Five protons and six neutrons in the 0g9/2 shell with a delta force: bounds on the lowest I = 3/2, T = 1/2 level

Five protons and six neutrons occupy one j = 9/2 orbit, a finite basis of 20 states, as in the simplest model of ⁹¹Rh on a ⁸⁰Zr core. In MeV,
H = −2 n₀ − 2.06 n₁ − 0.48 n₂ − 0.9 n₃ − 0.25 n₄ − 0.73 n₅ − 0.15 n₆ − 0.8 n₇ − 0.08 n₈ − 1.45 n₉,
where n_J counts the pairs of angular momentum J = 0, …, 9 (isospin 1 for even J, 0 for odd). The pair energies are those of an attractive contact force whose spin-triplet strength is 2 times its singlet strength, scaled and rounded. Bound E, the lowest of the 55 levels with total spin I = 3/2 and isospin T = 1/2.

Bounds are rounded outwards (lower ones down, upper ones up), and the certificate's collected terms down. Gaps and percentages come from the printed numbers.

⟨H⟩ depends only on the mean n_J ≥ 0, so minimizing it under any conditions that every state obeys bounds E from below. There are 11·10/2 = 55 pairs, so E ≥ 55·(−2.06) = −113.3. Written as a sum over pairs, T² fixes Y = n₀ + n₂ + n₄ + n₆ + n₈ at T(T + 1)/2 + 3·11·9/8 = 75/2. Likewise I² fixes X = 2 n₁ + 6 n₂ + 12 n₃ + 20 n₄ + 30 n₅ + 42 n₆ + 56 n₇ + 72 n₈ + 90 n₉ at I(I + 1) + 11·9·j(j + 1) = 15/4 + 9801/4 = 2454. These sum rules give −76.94, at n₀ = 607/24, n₈ = 293/24 and n₉ = 35/2.

The square of the rank-k multipole operator (k = 2, …, 9) can't be negative. Recoupled into pairs, it is G_k = 11 + 2 Σ R_k(J) n_J ≥ 0, with R_k(J) = −10(−1)^J{9/2 9/2 J; 9/2 9/2 k} (a 6j symbol). The isovector one (k ≥ 1) is G′_k = 33 + 2 (Σ_(J even) − 3 Σ_(J odd)) R_k(J) n_J ≥ 0. The nine holes form pairs too. In a channel of w = 2J + 1 (singlet) or 3(2J + 1) (triplet) states, reordering the operators counts h_J = n_J + w(1 − 2·11/20) ≥ 0 of them, so n₀ ≥ 3/10, n₁ ≥ 3/10, n₂ ≥ 3/2, n₃ ≥ 7/10, n₄ ≥ 27/10, n₅ ≥ 11/10, n₆ ≥ 39/10, n₇ ≥ 3/2, n₈ ≥ 51/10 and n₉ ≥ 19/10. The SO(5) quasi-spin Casimir gives n₀ = [(11 − v)(15 − v)/4 + t(t + 1) − 3/4]/10 at seniority v and reduced isospin t. State counting allows (v, t) = (3, 3/2), (3, 1/2), (5, 3/2), (5, 1/2) and (7, 3/2), with n₀ = 27/10, 12/5, 9/5, 3/2 and 11/10, and two more, down to 3/10, so n₀ ≤ 27/10.

Of these 28 inequalities the minimum violates 17. Each step imposes the violated one that raises the bound most. Only the closest runners-up are named, and bounds come from the unrounded minima.
1. Imposing n₀ ≤ 27/10 gives E ≥ −44.76, at n₀ = 27/10, n₁ = 35/2, n₂ ≈ 1.31 and n₈ ≈ 33.49. In its place, G₅ (which was −44) would give −52.55, G₇ (which was −40) would give −57.54 and G₃ (which was −41) would give −59.56.
2. G₃ = 11 − (6006 n₀ + 4550 n₁ + 2093 n₂ − 555 n₃ − 2429 n₄ − 2709 n₅ − 1120 n₆ + 1568 n₇ + 2940 n₈ − 1764 n₉)/3003 is −54.6 there. Imposing G₃ ≥ 0 gives E ≥ −42.40, at n₀ = 27/10, n₂ ≈ 20.47, n₆ ≈ 9.18, n₈ ≈ 5.15 and n₉ = 35/2. In its place, n₇ ≥ 3/2 would give −43.36, G′₉ (which was −60) would give −43.44 and n₅ ≥ 11/10 would give −43.49.
3. Imposing n₇ ≥ 3/2 gives E ≥ −40.94, at n₀ = 27/10, n₂ ≈ 19.00, n₆ ≈ 10.72, n₇ = 3/2, n₈ ≈ 5.08 and n₉ = 16. In its place, n₅ ≥ 11/10 would give −41.21.
4. Imposing n₅ ≥ 11/10 gives E ≥ −39.75, at n₀ = 27/10, n₂ ≈ 18.02, n₅ = 11/10, n₆ ≈ 10.67, n₇ = 3/2, n₈ ≈ 6.11 and n₉ = 149/10. In its place, G′₁ (which was −84) would give −40.05.
5. G′₁ = 33 − (198 n₀ − 570 n₁ + 174 n₂ − 450 n₃ + 118 n₄ − 234 n₅ + 30 n₆ + 78 n₇ − 90 n₈ + 486 n₉)/99 is −73.5 there. Imposing G′₁ ≥ 0 gives E ≥ −38.98, at n₀ = 27/10, n₁ ≈ 5.17, n₂ ≈ 6.38, n₅ = 11/10, n₆ ≈ 21.13, n₇ = 3/2, n₈ ≈ 7.29 and n₉ ≈ 9.73. In its place, n₃ ≥ 7/10 would give −38.99.
6. G′₂ = 33 + (66 n₀ − 174 n₁ + 43 n₂ − 69 n₃ + n₄ + 57 n₅ − 32 n₆ + 96 n₇ − 12 n₈ − 108 n₉)/33 is −29.3 there. Imposing G′₂ ≥ 0 gives E ≥ −36.88, at n₀ = 27/10, n₁ ≈ 3.72, n₂ ≈ 4.83, n₄ ≈ 14.16, n₅ ≈ 3.22, n₇ = 3/2, n₈ ≈ 15.81 and n₉ ≈ 9.06. In its place, G′₉ (which was −5.5) would give −37.69.
7. G′₄ = 33 + (2574 n₀ − 4602 n₁ + 39 n₂ + 3123 n₃ − 1051 n₄ + 153 n₅ + 984 n₆ − 1992 n₇ − 1116 n₈ − 972 n₉)/1287 is −8.8 there. Imposing G′₄ ≥ 0 gives E ≥ −36.52, at n₀ = 27/10, n₁ ≈ 3.468, n₂ ≈ 5.857, n₄ ≈ 10.363, n₅ ≈ 3.592, n₆ ≈ 4.316, n₇ = 3/2, n₈ ≈ 14.264 and n₉ ≈ 8.940. In its place, n₆ ≥ 39/10 would give −36.56.
8. G₅ = 11 − (858 n₀ + 338 n₁ − 247 n₂ − 387 n₃ − 17 n₄ + 339 n₅ + 104 n₆ − 376 n₇ + 204 n₈ − 36 n₉)/429 is −1.95 there. Imposing G₅ ≥ 0 gives E ≥ −36.25, at n₀ = 27/10, n₁ ≈ 3.76, n₂ ≈ 4.70, n₄ ≈ 10.16, n₅ ≈ 2.08, n₆ ≈ 7.20, n₇ ≈ 3.42, n₈ ≈ 12.73 and n₉ ≈ 8.24. In its place, n₃ ≥ 7/10 would give −36.34.
9. Imposing n₃ ≥ 7/10 gives E ≥ −36.24, at n₀ = 27/10, n₁ ≈ 3.28, n₂ ≈ 5.29, n₃ = 7/10, n₄ ≈ 11.39, n₅ ≈ 2.58, n₆ ≈ 3.77, n₇ ≈ 2.16, n₈ ≈ 14.34 and n₉ ≈ 8.78.
10. Imposing n₆ ≥ 39/10 gives E ≥ −36.23, at n₀ = 27/10, n₁ ≈ 3.276, n₂ ≈ 5.325, n₃ = 7/10, n₄ ≈ 11.278, n₅ ≈ 2.591, n₆ = 39/10, n₇ ≈ 2.158, n₈ ≈ 14.297 and n₉ ≈ 8.775.
Now all 28 hold, and n₇ ≥ 3/2, n₅ ≥ 11/10 and G′₄ are no longer tight. For a certificate, subtract the conditions with rounded multipliers, collect terms, and give all 55 pairs the lowest coefficient:
H ≥ H − 1.272 (27/10 − n₀) − 0.1739 G₃ − 0.06713 G′₁ − 0.1316 G′₂ − 0.01967 G₅ − 0.4165 h₃ − 0.08326 h₆ − 1.019 (Y − 75/2) − 0.007728 (X − 2454)
≥ 45.6715 − 1.4888 n₀ − 1.4891 n₁ − 1.4890 n₂ − 1.4891 n₃ − 1.4890 n₄ − 1.4892 n₅ − 1.4890 n₆ − 1.4892 n₇ − 1.4890 n₈ − 1.4891 n₉
≥ 45.6715 − 55·1.4892 ≥ −36.24. The unrounded certificate, which isn't printed, proves the stronger −36.23.
Leaving out one group at a time, the linear program falls to −38.51 without the G′_k, to −36.89 without seniority, to −36.54 without the odd-rank G_k and to −36.25 without the hole pairs, and can spare the even-rank G_k.

Trial states in this sector bound E from above. One of greatest G₂, with n_J ≈ 1.33, 1.46, 6.65, 2.55, 7.88, 3.11, 8.17, 3.44, 13.47, 6.93, gives E ≤ −30.50. The best I = 3/2, T = 1/2 vector in 3,005 determinants (0.8 s), with n_J ≈ 2.32, 1.65, 4.59, 1.61, 6.64, 3.05, 13.14, 4.63, 10.80, 6.56, gives E ≤ −31.62. The best vector's excess of 4.62 MeV over −36.24 comes from the certificate's terms (multiplier times value in the unrounded state), led by 0.1316·12.3 for G′₂ (35%), 0.1739·4.85 for G₃ (18%), 0.08326·9.24 for h₆ (17%), 1.272·0.381 for (27/10 − n₀) (10%) and 0.06713·6.41 for G′₁ (9%).

For O of the form a†a†a† (T1) or a†a†a (T2), the three-body terms of O†O + OO† ≥ 0 cancel, which leaves 49 matrix conditions on the n_J, of size ≤ 10. Step 10 violates 32, above all T2 at rank 7/2 and isospin 1/2. That one implies −25 n₀ − 17 n₁ + 23 n₂ + 92 n₃ − 7 n₄ + 16 n₅ + 10 n₆ + 61 n₇ − 11 n₈ − 31 n₉ ≥ 0, where step 10 has −232, and this cut alone gives −35.67. With all 49, a minimum (uncertified) has n_J ≈ 2.70, 2.32, 5.34, 1.57, 7.99, 2.67, 8.58, 3.36, 12.89, 7.58.
conditions | E ≥ | gap | time
sum rules | −76.94 | 1076% | <1 ms
linear program | −36.23 | 110% | 3 ms
+ T1 | −35.43 | 90% | 30 ms
+ T2 | −34.10 | 59% | 80 ms
Gaps to the upper bound are shares of the 4.21 MeV of binding below −27.41, the mean energy of all T = 1/2 states. So −34.10 ≤ E ≤ −31.62 MeV, with the lower bound from the T2 row, whose own certificate isn't printed.

Nearby spins have these numbers of levels, two lower bounds and upper bound.
I | levels | linear program | + T1, T2 | E ≤
1/2 | 30 | −35.87 | −33.77 | −31.56
3/2 | 55 | −36.23 | −34.10 | −31.62
5/2 | 80 | −36.19 | −34.06 | −32.21
7/2 | 101 | −36.14 | −34.01 | −32.59
9/2 | 116 | −36.66 | −34.22 | −33.09
11/2 | 126 | −35.96 | −33.86 | −31.92
13/2 | 132 | −35.85 | −33.75 | −32.12
15/2 | 130 | −35.72 | −33.62 | −31.38
The lowest T = 1/2 level lies at or below −33.09. Run on all 25 possible spins, listed or not, the linear program leaves I ≤ 31/2 for it, the least bound among the rest being −32.88 at I = 33/2. Adding T1 and T2 leaves I ≤ 17/2, the least bound among the rest being −33.04 at I = 19/2.